The valence population of C in CAs⁻ from density matrices under an energy cap

CAs⁻ has a bond of 1.71 Å, with z pointing from C to As. Ĥ is the Coulomb Hamiltonian of 10 electrons (30 more are frozen) in 8 orbitals: 8σ² 9σ² 10σ² 4π⁴ of Hartree–Fock (RHF) in aug-cc-pVDZ, and the 3 virtual combinations closest to the STO-3G space. Its rounded integrals define a finite-basis problem, not the continuum one. Energies are in mEh, with totals counted from E(RHF) = −2271.962 Eh. The Fock levels are 8σ −679, 9σ −349 (60% on As), 10σ −157 (64% on C), 4π −117 (64% on As), 5π 408 (64% on C) and 11σ 739 (55% on As). Percentages are uncertified weights of orbitals on atoms and, below, of vectors in excitations i → a of the RHF determinant (only the largest are listed).

ψ is the lowest of 328 ¹A₁ states (in C₂v), and A is the valence population of C, the number of electrons in its atomic orbitals. Operators are projected on these states. Atomic orbitals are the valence STO-3G functions, projected on the active orbitals and Löwdin-orthogonalized. Enclose ⟨A⟩ in ψ by semidefinite programs over the 352 elements of the one- and two-electron density matrices, given the electron number N, the spin S and an upper bound U on the energy. Bounds are rounded outwards. Widths are taken from the printed bounds; other table entries, intermediate steps and diagnostics use unrounded values.

The one-electron matrix of A has the rounded eigenvalues 0 (×4), 1 (×4). Filling the unrounded ones from either end with 5 pairs gives A₋ = 2 ≤ A ≤ A₊ = 8. Shell by shell, RHF gives 2×0.5012 (8σ) + 2×0.4046 (9σ) + 2×0.6401 (10σ) + 4×0.3537 (4π) ≈ 4.507. Every state has ⟨O†O⟩ ≥ 0 for O ~ aa (D), a†a† (Q) and a†a (G), and ⟨O†O + OO†⟩ ≥ 0 for aaa (T1) and a†aa (T2). For O ~ a†a that keep its spin and spatial symmetry, the eigenstate ψ also obeys 8 Brillouin equations ⟨[Ĥ, O]⟩ = 0 (B) and, being the lowest, stability, ⟨[O†, [Ĥ, O]]⟩ ≥ 0 (St). So ⟨A⟩ lies between the extremes of A over all density matrices that pass these tests and have ⟨Ĥ⟩ ≤ U; no gap is needed. With U = −98.44, from full CI, verified dual solutions give these intervals, whose widths are in units of 0.0662, the distance from RHF's 4.5065 to the uncertified true 4.5727:
conditions | largest block | seconds | energy ≥ | ⟨A⟩ | width
D and occupations ≤ 2 | 16 | 0.30 | −4171 | [A₋, 7.78] | 87
DQ | 16 | 0.37 | −562 | [3.67, 5.86] | 33
DQG | 24 | 0.82 | −107.0 | [4.37, 4.78] | 6.2
DQG + B | 24 | 0.79 | −107.0 | [4.52, 4.63] | 1.7
DQG + T1 + T2 | 160 | 24 | −99.11 | [4.51, 4.63] | 1.8
DQG + T1 + T2 + B | 160 | 22 | −99.11 | [4.561, 4.588] | 0.41

B removes 73% of the DQG width. It cannot raise the energy bound, since the relaxed set is closed under orbital rotations. T1 and T2 take the distance from that bound to U from 8.56 to 0.67, for which a square-root law predicts a width of 0.41×√(0.67/8.56) ≈ 0.11; it is 0.12. Keeping occupations between 0 and 2, DQG + B gives [4.51, 4.64] without D, [4.46, 4.72] without Q and [4.20, 5.35] without G.

On states of this N and S, with the squares O†O sorted by O's spin, the DQG certificates read, with rounded multipliers, A − 4.37 ⪰ 0.0116(U − Ĥ) + squares, whose mean in ψ includes 67% from singlet G, 13% from singlet Q and 10% from triplet G; and 4.78 − A ⪰ 0.0115(U − Ĥ) + squares, whose mean in ψ includes 76% from singlet G, 11% from singlet Q and 7.2% from triplet G. DQG's extreme one-electron density matrices (uncertified) differ most in:
element | of A | at the minimum | in ψ | at the maximum
4π–5π | 0.478 | −0.046 | 0.038 | 0.120
8σ–11σ | 0.394 | −0.052 | −0.018 | 0.012
4π (one orbital) | 0.354 | 1.934 | 1.937 | 1.915
5π (one orbital) | 0.646 | 0.083 | 0.074 | 0.099
The minimum has |⟨[Ĥ, O]⟩| = 150 for the rotation of 4π into 5π, and a violated doublet T2 condition, led by a†(4π) a(4π) a(5π). The maximum has |⟨[Ĥ, O]⟩| = 160 for the rotation of 4π into 5π, and a violated doublet T2 condition, led by a†(4π) a(4π) a(5π).

Looser caps give these intervals, beside the extremes over genuine states under the same cap:
cap U | all ¹A₁ states (uncertified) | DQG | DQG + B | DQG + B + St
none | – | [A₋, A₊] | [2.27, 7.92] | [3.56, 6.11]
0 (RHF) | [3.90, 5.24] | [3.87, 5.28] | [4.36, 4.83] | [4.36, 4.83]
−89.7 (CISD) | [4.37, 4.77] | [4.29, 4.86] | [4.50, 4.66] | [4.50, 4.66]
−98.44 (full CI) | [4.5690, 4.5763] | [4.37, 4.78] | [4.52, 4.63] | [4.52, 4.63]

Under the RHF and CISD caps, DQG + B gives a narrower interval than perfect knowledge of which density matrices belong to states would. With no cap, B and St leave 42% of DQG's interval, and B alone 94%. The RHF value, 4.5065, is first excluded by DQG + B, and DQG + T1 + T2 + B proves that correlation in this space raises ⟨A⟩ by 0.054 to 0.082. The net charge on C, 4 − ⟨A⟩, lies in [−0.588, −0.561].